Weighted cluster bounds for the Hubbard model on a chain with triangles, four-rings and four sites per cell at n = 3/4

Spin-½ electrons move on an infinite one-dimensional lattice with sites A, B, C and D in each cell. Each cell's bonds, with the far end's cell offset in brackets, are of five types:
  α: A–C, B–D
  β: A–D, B–C
  γ: C–D
  δ: B–A(1)
  ζ: D–C(1)
Coordination numbers are 3 for A and B, and 4 for C and D.

  H = −Σ_bonds t T_ij + Σ_sites U d_i,

with T_ij = Σ_σ (c†_iσ c_jσ + h.c.), n_i = n_i↑ + n_i↓ and d_i = n_i↑ n_i↓. Here t = 1 and U = 10. There are n = 3/4 electrons per site, or 3 per cell, and e is the ground-state energy per site. How well do clusters of 2 to 8 sites, and stars, bound e from below?

Bounds are rounded outwards (lower ones down, upper ones up), and levels are rounded down unless marked “about”. Unless stated otherwise, gaps and percentages come from the printed numbers.

Single bonds. Sharing each site's terms equally among its bonds writes H − μ Σ n_i, with μ = −0.1, as a sum of two-site operators h.
  α, 2 per cell (1 = A, 2 = C): h = −T_12 + (10/3) d_1 + 2.5 d_2 + (1/30) n_1 + 0.025 n_2. With N = 0 to 4 electrons the lowest levels are 0, −0.9709, −0.9681, 1.9192 and 5.95.
  β, 2 per cell (1 = A, 2 = D): the same h as α.
  γ, 1 per cell (1 = C, 2 = D): h = −T_12 + 2.5(d_1 + d_2) + 0.025(n_1 + n_2). The levels are 0, −0.975, 1.3 − 0.25√89 ≥ −1.0585, 1.575 and 5.1.
  δ, 1 per cell (1 = B, 2 = A): h = −T_12 + (10/3)(d_1 + d_2) + (1/30)(n_1 + n_2). The levels are 0, −29/30, 26/15 − (1/3)√61 ≥ −0.8701, 73/30 and 6.8.
  ζ, 1 per cell (1 = D, 2 = C): the same h as γ.
A cell has ⟨Σ n_i⟩ = 3, so e ≥ [2 × (−0.9709) + 2 × (−0.9709) − 1.0585 − 0.9667 − 1.0585 − 0.1 × 3]/4 ≥ −1.8169.

Stars. Give each site its own terms, with μ = 1, and half of each of its bonds. Its neighbours then enter through a single orbital 2, with hopping ½√(Σt²).
  A and B: Σt² = 3 × 1², so h = −√0.75 T_12 + 10 d_1 − n_1, with lowest levels 0, −1.5, −1.9288, 3.5 − √21 ≥ −1.0826 and 8 for N = 0 to 4.
  C and D: Σt² = 4 × 1², so h = −T_12 + 10 d_1 − n_1, with lowest levels 0, −0.5 − 0.5√5 ≥ −1.6181, −2.1344, 3.5 − 0.5√85 ≥ −1.1098 and 8 for N = 0 to 4.
So e ≥ [2 × (−1.9288) + 2 × (−2.1344) + 1 × 3]/4 = −1.2816.

Upper bounds come from trial states. Uncorrelated sites, filled at random so as to minimize just the on-site terms, have energy 0. A Hartree–Fock state in a tripled cell (local spins up to 0.35, hardly any net spin) gives e ≤ −0.6774. Matrix-product states of bond dimension 16, 40 and 100 give e ≤ −0.8925, −0.9064 and −0.9091. A gap is the distance from a lower bound to −0.9091, relative to the energy 0.9091 gained over the uncorrelated sites.

Anderson's clusters. Averaging a ground state over the lattice's symmetries keeps its energy and gives equivalent terms equal means. The equivalent sites are A ~ B and C ~ D. So if a cluster operator h has the same total coefficient, for each type of term, as one cell of H − μ Σ n_i, then 4e − 3μ = ⟨h⟩, which is at least the lowest level λ of h over all sectors of particle number and Sᶻ. Each bound has its own best μ, and a cluster's means refer to a mixture of the lowest states of h with the right density. Several clusters (I, II, …) may share h, and then their λ add. In equal sharing, each of them counts once for every symmetric copy that it has per cell. The table gives the lower bound on e when each total is shared equally, and when the shares are optimized. Sites are named by position, so B1 is site B of cell 1.
row | sites | shape | bonds | largest sector | equal weights | optimized | gap | seconds
(a) | A0 C0 D0; B0 D0 A1; B0 D0 C1 | triangle; path; path | 1α 1β 1γ; 1α 1δ; 1α 1ζ | 9 | −1.6614 | −1.5370 | 69% | 0.2
(b) | B0 C0 D0 A1; B0 D0 A1 C1 | triangle, one dangling site; 4-ring | 1α 1β 1γ 1δ; 2α 1δ 1ζ | 36 | −1.4472 | −1.2943 | 42% | 0.2
(c) | B0 C0 D0 A1; B0 C0 D0 C1 | triangle, one dangling site; triangle, one dangling site | 1α 1β 1γ 1δ; 1α 1β 1γ 1ζ | 36 | −1.4031 | −1.2815 | 41% | 0.1
(d) | B0 C0 D0 A1 C1 | triangle, 4-ring | 2α 1β 1γ 1δ 1ζ | 100 | −1.2193 | −1.1398 | 25% | 0.1
(e) | A0 B0 C0 D0 A1 C1 | two triangles, 4-ring | 3α 2β 1γ 1δ 1ζ | 400 | −1.0685 | −1.0104 | 11% | 0.3
(f) | A0 B0 C0 D0 A1 C1 D1 | three triangles, 4-ring | 3α 3β 2γ 1δ 1ζ | 1225 | −1.0324 | −0.9943 | 9.4% | 1
(g) | A0 B0 C0 D0 A1 B1 C1 D1 | four triangles, 4-ring | 4α 4β 2γ 1δ 1ζ | 4900 | −1.0385 | −0.9790 | 7.7% | 7
With equal weights (g) loses to some smaller cluster. Optimized, (e) with 6 sites beats every equal-weight row.

Number the sites as listed, from 1. Row (a) has bonds α 12, β 13, γ 23 in I, α 12, δ 13 in II and α 12, ζ 23 in III. Its optimized weights, at μ = 2.23, round to
  h on I = −1.18 T_12 − 2 T_13 − T_23 + 10.52 d_1 + 4.32 d_2 + 7.69 d_3 − 2.93 n_1 − 1.82 n_2 − 1.85 n_3.
  h on II = −0.53 T_12 − T_13 + 5.42 d_1 + 3.46 d_3 + 1.09 d_2 − 0.75 n_1 − 0.49 n_3 − 0.33 n_2.
  h on III = −0.29 T_12 − T_23 + 0.6 d_1 + 3.96 d_2 + 2.94 d_3 − 0.29 n_1 − 0.26 n_2 − 0.2 n_3.
With 0, 1, 2, … electrons the lowest levels are about 0.00, −5.17, −8.561, −8.553, −5.72, 0.40, 9.33 on I; 0.00, −1.75, −2.517, −2.516, −1.68, 1.65, 6.83 on II; 0.00, −1.28, −1.762, −1.764, −1.39, 1.66, 6.00 on III. The proved minima give e ≥ [−8.5610 − 2.5166 − 1.7638 + 2.23 × 3]/4 ≥ −1.5379. A separate certificate, not shown, has less rounded coefficients, and its own minima over all particle numbers give −1.5370.

Row (d) has bonds α 13 45, β 12, γ 23, δ 14, ζ 35. Its optimized weights, at μ = 1.45, round to
  h = −1.35 T_13 − 0.65 T_45 − 2 T_12 − T_23 − T_14 − T_35 + 17.28 d_1 + 2.72 d_4 + 9.3 d_2 + 7.85 d_3 + 2.85 d_5 − 2.76 n_1 − 0.14 n_4 − 1.2 n_2 − 1.73 n_3 + 0.03 n_5.
The levels are about 0.00, −5.16, −8.35, −8.908, −8.910, −8.35, −6.00, −2.21, 4.37, 13.11, 28.40. The proved minimum gives e ≥ [−8.9100 + 1.45 × 3]/4 = −1.1400. A separate certificate with less rounded coefficients gives −1.1398.

Row (e) has bonds α 13 24 56, β 14 23, γ 34, δ 25, ζ 46. Its optimized weights, at μ = 1.24, round to
  h = −0.39 T_13 − 1.12 T_24 − 0.49 T_56 − 0.91 T_14 − 1.09 T_23 − T_34 − T_25 − T_46 + 3.88 d_1 + 11.18 d_2 + 4.94 d_5 + 6.86 d_3 + 11.23 d_4 + 1.91 d_6 − 0.4 n_1 − 1.66 n_2 − 0.42 n_5 − 0.9 n_3 − 1.51 n_4 − 0.07 n_6.
The levels are about 0.00, −3.94, −6.68, −7.45, −7.761, −7.762, −7.13, −4.93, −1.20, 3.51, 9.70, 19.14, 30.08. The proved minimum gives e ≥ [−7.7624 + 1.24 × 3]/4 = −1.0106. A separate certificate with less rounded coefficients gives −1.0104.

Row (f) has bonds α 13 24 56, β 14 23 57, γ 34 67, δ 25, ζ 46. In its certificate, at μ = 1.44, h is the sum over rows of the coefficient times the average of the operators.
operators | equal share | mean at equal shares (uncertified) | optimized coefficient, rounded
T_ij on α bonds, total −2:
  T_13 | 1/3 | 0.80 | −0.43
  T_24 | 1/3 | 0.36 | −1.08
  T_56 | 1/3 | 0.67 | −0.49
T_ij on β bonds, total −2:
  T_14 | 1/3 | 0.89 | −0.81
  T_23 | 1/3 | 0.67 | −0.88
  T_57 | 1/3 | 0.84 | −0.31
T_ij on γ bonds, total −1:
  T_34 | 1/2 | 0.82 | −0.8
  T_67 | 1/2 | 0.88 | −0.2
d_i on A and B, total 20:
  d_1 | 1/3 | 0.02 | 4.14
  d_2 | 1/3 | 0.02 | 9.91
  d_5 | 1/3 | 0.03 | 5.95
d_i on C and D, total 20:
  d_3 | 1/4 | 0.02 | 5.68
  d_4 | 1/4 | 0.03 | 9.8
  d_6 | 1/4 | 0.03 | 3.17
  d_7 | 1/4 | 0.02 | 1.35
n_i on A and B, total −2.88:
  n_1 | 1/3 | 0.77 | −0.64
  n_2 | 1/3 | 0.82 | −1.42
  n_5 | 1/3 | 0.75 | −0.82
n_i on C and D, total −2.88:
  n_3 | 1/4 | 0.70 | −0.92
  n_4 | 1/4 | 0.69 | −1.44
  n_6 | 1/4 | 0.74 | −0.31
  n_7 | 1/4 | 0.76 | −0.21
The terms that leave no choice add −T_25 − T_46.
The levels are about 0.00, −3.63, −6.28, −7.38, −8.03, −8.298, −8.293, −7.69, −6.51, −3.59, 0.22, 4.91, 10.41, 18.72, 28.48. The proved minimum gives e ≥ [−8.2979 + 1.44 × 3]/4 ≥ −0.9945. A separate certificate with less rounded coefficients gives −0.9943. Equal weights let ⟨T_13⟩ exceed ⟨T_24⟩ by 0.44, and the optimum brings both to about 0.60.

Reweighting (f) gains 0.0381, or 31% of its gap at equal weights. By the unrounded bounds of separate runs, reweighting only T_ij gives 31% of that gain, only n_i gives 9% and only d_i gives 8%. Reweighting all but T_ij gives 27%, all but n_i gives 51% and all but d_i gives 43%.

The gap 0.0852 of (f) splits among the terms of H by the difference of their uncertified means:
term | coefficient per site | mean in the bound | in the best trial state | part of the gap
T_ij on α bonds | −0.5 | 0.602 | 0.611 | −0.005
T_ij on β bonds | −0.5 | 0.781 | 0.701 | 0.040
T_ij on γ bonds | −0.25 | 0.858 | 0.950 | −0.023
T_ij on δ bonds | −0.25 | 0.650 | 0.547 | 0.026
T_ij on ζ bonds | −0.25 | 0.637 | 0.369 | 0.067
d_i on A and B | 5 | 0.021 | 0.020 | −0.005
d_i on C and D | 5 | 0.025 | 0.022 | −0.015

Result: −0.9790 ≤ e ≤ −0.9091, a gap of 7.7%. The lower bound comes from row (g), by a separate certificate that is not shown. The best mean-field energy found, −0.6774, is too high by 0.2317 to 0.3016.